Onsager's lower bound for Cu²¹⁺

Cu²¹⁺ (oxygen-like copper) has 8 electrons and a fixed nucleus, with H = Σᵢ(−½∇ᵢ² − 29/rᵢ) + W (continuum, nonrelativistic, atomic units), where W sums 1/rᵢⱼ over 28 pairs. Bound its lowest energy E by replacing W with a one-electron potential.

Bounds are rounded outwards (lower ones down, upper ones up). Gaps and percentages come from the printed numbers.

The Hartree–Fock determinant 1s² 2s² 2p⁴ ³P gives E ≤ −1315.3. Its repulsion, 148.6, is a spherical Hartree energy of 186.7 less X = 38.1 for exchange and self-interaction. Dropping W leaves hydrogenic shells with 2 and 6 electrons, so E ≥ −29²(2/2 + 6/8) ≥ −1471.8.

Smear each electron into a unit cloud ∝ exp(−|x − xᵢ|²/s²). By Newton's theorem two clouds repel by at most 1/rᵢⱼ, and the 8 clouds minus any screening charge σ have positive Coulomb energy, a square that we drop. If σ is a sum of Gaussians with charges q and radii a,

W ≥ Σᵢu(rᵢ) − D,  u(r) = Σq erf(r/√(a² + s²))/r − 1/(√(2π)s),  D = ΣΣqq′/√(π(a² + a′²)).

The electrons are now independent, so E is at least the sum of the 8 lowest levels of −½∇² − 29/r + u, less D. One Gaussian, with q = 7.81, a = 0.16 and s = 0.08, makes u = 7.81 erf(r/√0.032)/r − 1/(0.08√(2π)) and D = 7.81²/(0.16√(2π)) ≤ 152.09. Sturm counts bound the levels from below, per electron: 1s² −377.93, 2s² −76.57, 2p⁴ −73.34, so E ≥ −1202.36 − 152.09 ≥ −1354.5.

Mean radii run from 0.053 to 0.23, so let each electron take, at each r, the allowed s that makes u largest. Each row refits the parameters (the first four rows start from the later ones), and its gap is measured from −1315.3.

Gaussians in σ | total charge | allowed widths | E ≥ | gap | gap/X | seconds
1 | 7.81 | 0.08 | −1354.5 | 39.2 | 1.03 | 0.5
3 | 8.01 | 0.077 | −1353.7 | 38.4 | 1.01 | 0.4
3 | 8.01 | 0.052, 0.11 | −1348.2 | 32.9 | 0.864 | 0.6
3 | 8.02 | 0.046, 0.08, 0.13 | −1346.8 | 31.5 | 0.827 | 0.4
1 | 7.43 | all | −1348.9 | 33.6 | 0.882 | 0.4
2 | 7.88 | all | −1345.4 | 30.1 | 0.790 | 0.5
3 | 7.99 | all | −1345.3 | 30.0 | 0.787 | 1

Of the first row's gap, more Gaussians alone remove 2.0%, free widths alone 14%, and both 23%.

With the single width 0.077, (q, a) = (1.13, 0.08), (2.96, 0.14), (3.92, 0.22) gives D ≤ 154.17 and, per electron, the lower bounds 1s² −376.54, 2s² −76.62, 2p⁴ −73.29, so E ≥ −1199.48 − 154.17 ≥ −1353.7.

The last row's (q, a) = (1.48, 0.051), (2.91, 0.13), (3.6, 0.25) gives D ≤ 164.12 (the unrounded sum of self-energies near 17.1, 26.0, 20.7 and cross terms near 34.8, 23.6, 42.0). At a few radii, with one term for each Gaussian and the smeared electron's self-energy last, adding the terms as rounded:

r | best s | u(r) | screened charge 29 − ru
0.05 | 0.045 | 20.8 + 22.9 + 15.8 − 8.9 = 50.6 | 26.5
0.1 | 0.063 | 13.6 + 19.6 + 15.0 − 6.3 = 41.9 | 24.8
0.2 | 0.11 | 7.3 + 13.1 + 12.6 − 3.6 = 29.4 | 23.1
0.5 | 0.26 | 2.94 + 5.73 + 6.84 − 1.53 = 13.98 | 22.0

Its lowest levels, beside those of the bare nucleus:

subshell | electrons | −29²/2n² | level ≥ | running sum
1s | 2 | −421 | −370.52 | −741.04
2s | 2 | −105 | −75.53 | −892.10
2p | 4 | −105 | −72.26 | −1181.14

So E ≥ −1181.14 − 164.12 ≥ −1345.3, and the gap of 30.0 is 2.3% of the upper bound's size and 20% of the repulsion. Deleting each Gaussian in turn, without refitting, costs 14, 26 and 21.

Evaluating each step in the determinant splits the gap (uncertified):

source | first row | last row
smearing | 21.95 | 14.65
square: clouds about their spherical mean | 15.95 | 14.97
square: that mean minus σ | 0.75 | 0.02
the rest: orbital relaxation, mesh and rounding | 0.55 | 0.36

The hole energy, u minus the potential of σ, stands in for exchange. Per electron:

orbital | ⟨r⟩ | s there | exchange | hole energy | ratio
1s | 0.053 | 0.046 | −9.55 | −14.1 | 1.5
2s | 0.23 | 0.12 | −3.04 | −5.60 | 1.8
2p | 0.20 | 0.11 | −3.24 | −6.36 | 2.0

Summed over the determinant's electrons, hole energies overshoot exchange by 9.1 and 18 in shells n = 1 and 2. The gap is 42% of the 2p orbital's binding energy, 70.7.